Band bottom of a square array of quantum dots with plane group p4mm

A particle in the infinite continuum has H = −∇²/(4π²) + V. The cell is spanned by perpendicular vectors of length 1. With centres in fractional coordinates, V = −1 in a disc of radius 0.13 centred at (0, 0); V = −1 in discs of radius 0.1 centred at (1/4, 1/2), (1/2, 1/4), (1/2, 3/4) and (3/4, 1/2); and V = 0 elsewhere. Bound its least energy E₀.

Bounds are rounded outwards (lower ones down, upper ones up), and each term in a sum's upper bound is rounded up. Percentage widths come from the printed numbers.

The discs fill f = π×0.13² ≈ 0.053093 and 4×π×0.1² ≈ 0.125664 of the cell. So ⟨V⟩ ≈ −0.17876, its variance is σ² ≈ 0.1468, and −1 ≤ E₀ ≤ −0.1787. Wave vectors are listed in the reciprocal basis, so exp(2πi G·r) is periodic for integers G = (h, j), and |G|² = h² + j². The ground state is periodic, and every wave but the constant has kinetic energy t = |G|² ≥ 1. Temple's bound is ⟨V⟩ − σ²/(1 − 1 − ⟨V⟩) ≥ −1.000, no better than min V. Capping all those t at 1 lowers H to 1 + V minus the projector on the constant. So E is a lower bound if 1 + V − E is positive, with harmonic mean at least 1. At E = −0.4228 that mean is 1/(0.053093/0.4228 + 0.125664/0.4228 + 0.821243/1.4228) ≈ 1.000005.

The Fourier coefficients are V(G) = Σ V f F S, where F = 2J₁(x)/x at x = 2π|G| × radius, and S is the mean of exp(−2πi G·r) over the centres. Let w sum |V(G)|² over a set of equivalent G, so that by Parseval the w total σ². Off the constant, H ≥ t − 1, so by the Schur complement any E below 0 with Σ w/(t − 1 − E) ≤ ⟨V⟩ − E is a lower bound. Try E = −0.209, with F and w calculated from unrounded values:

G | count | t | x | F | S | w | w/(t − 0.791) ≤
(1, 0) | 4 | 1 | 0.82, 0.63 | 0.919, 0.951 | 1, −0.5 | 0.000484 | 0.00232
(1, 1) | 4 | 2 | 1.16, 0.89 | 0.842, 0.904 | 1, 0 | 0.007998 | 0.00662
(2, 0) | 4 | 4 | 1.63, 1.26 | 0.702, 0.815 | 1, 0 | 0.00555 | 0.00173
(2, 1) | 8 | 5 | 1.83, 1.40 | 0.637, 0.773 | 1, 0.5 | 0.05429 | 0.01290
(2, 2) | 4 | 8 | 2.31, 1.78 | 0.466, 0.654 | 1, −1 | 0.01320 | 0.00184
(3, 0) | 4 | 9 | 2.45, 1.88 | 0.415, 0.617 | 1, −0.5 | 0.00112 | 0.00014
(3, 1) | 8 | 10 | 2.58, 1.99 | 0.368, 0.581 | 1, 0 | 0.00306 | 0.00034
(3, 2) | 8 | 13 | 2.95, 2.27 | 0.244, 0.482 | 1, 0.5 | 0.01495 | 0.00123

The remaining 0.0461, or 31% of σ², has t ≥ 16 and adds at most 0.00304. The total, 0.03016, is under ⟨V⟩ − E ≥ 0.03024, so E₀ ≥ −0.209, which beats −0.4228.

Now keep all waves below t = Λ, and write [g] for a function's matrix in them. Schur's bound subtracts ([V²] − [V]²)/(Λ − 1 − E) from [V]. Capping the kinetic energy at Λ replaces [V] by [1/(Λ + V − E)]⁻¹ − Λ + E, since a positive g is at least [1/g]⁻¹. Either way, E is a lower bound if t plus that matrix has no eigenvalue below E.

waves | Λ | Ritz (upper) | Schur | capped | width/(⟨V⟩ − E₀) | time
1 | 1 | −0.17 | −0.49 | −0.43 | 1124% | 5 ms
9 | 4 | −0.183 | −0.228 | −0.226 | 186% | 5 ms
21 | 8 | −0.196 | −0.210 | −0.209 | 56% | 5 ms
69 | 25 | −0.2015 | −0.2030 | −0.2030 | 6.5% | 18 ms
193 | 64 | −0.20174 | −0.20217 | −0.20217 | 1.9% | 77 ms
593 | 193 | −0.201882 | −0.201958 | −0.201958 | 0.33% | 0.9 s

So −0.201958 ≤ E₀ ≤ −0.201882. The table's percentages take ⟨V⟩ − E₀ as 0.023122. From 69 waves on, the width falls about as Λ^−1.5. The Ritz state has kinetic energy 0.025, and 7.3% and 15% of its weight in the two sets of discs, which fill 5.3% and 13%.

Second-order perturbation theory has Σw/t ≈ 0.00048 + 0.00400 + 0.00139 + 0.01086 + 0.00165 + 0.00012 + 0.00031 + 0.00115, plus at most 0.00289. Its energy, in [−0.2017, −0.1987], is provably too high.

At other strengths:

V scaled by | ⟨V⟩ | capped, one wave | E₀ from 193 waves
−1 | 0.1788 | 0.0937 | [0.15901, 0.15934]
0.25 | −0.0447 | −0.0555 | [−0.04607, −0.04603]
1 | −0.1788 | −0.4228 | [−0.20217, −0.20174]
4 | −0.7150 | −3.2220 | [−1.2329, −1.2247]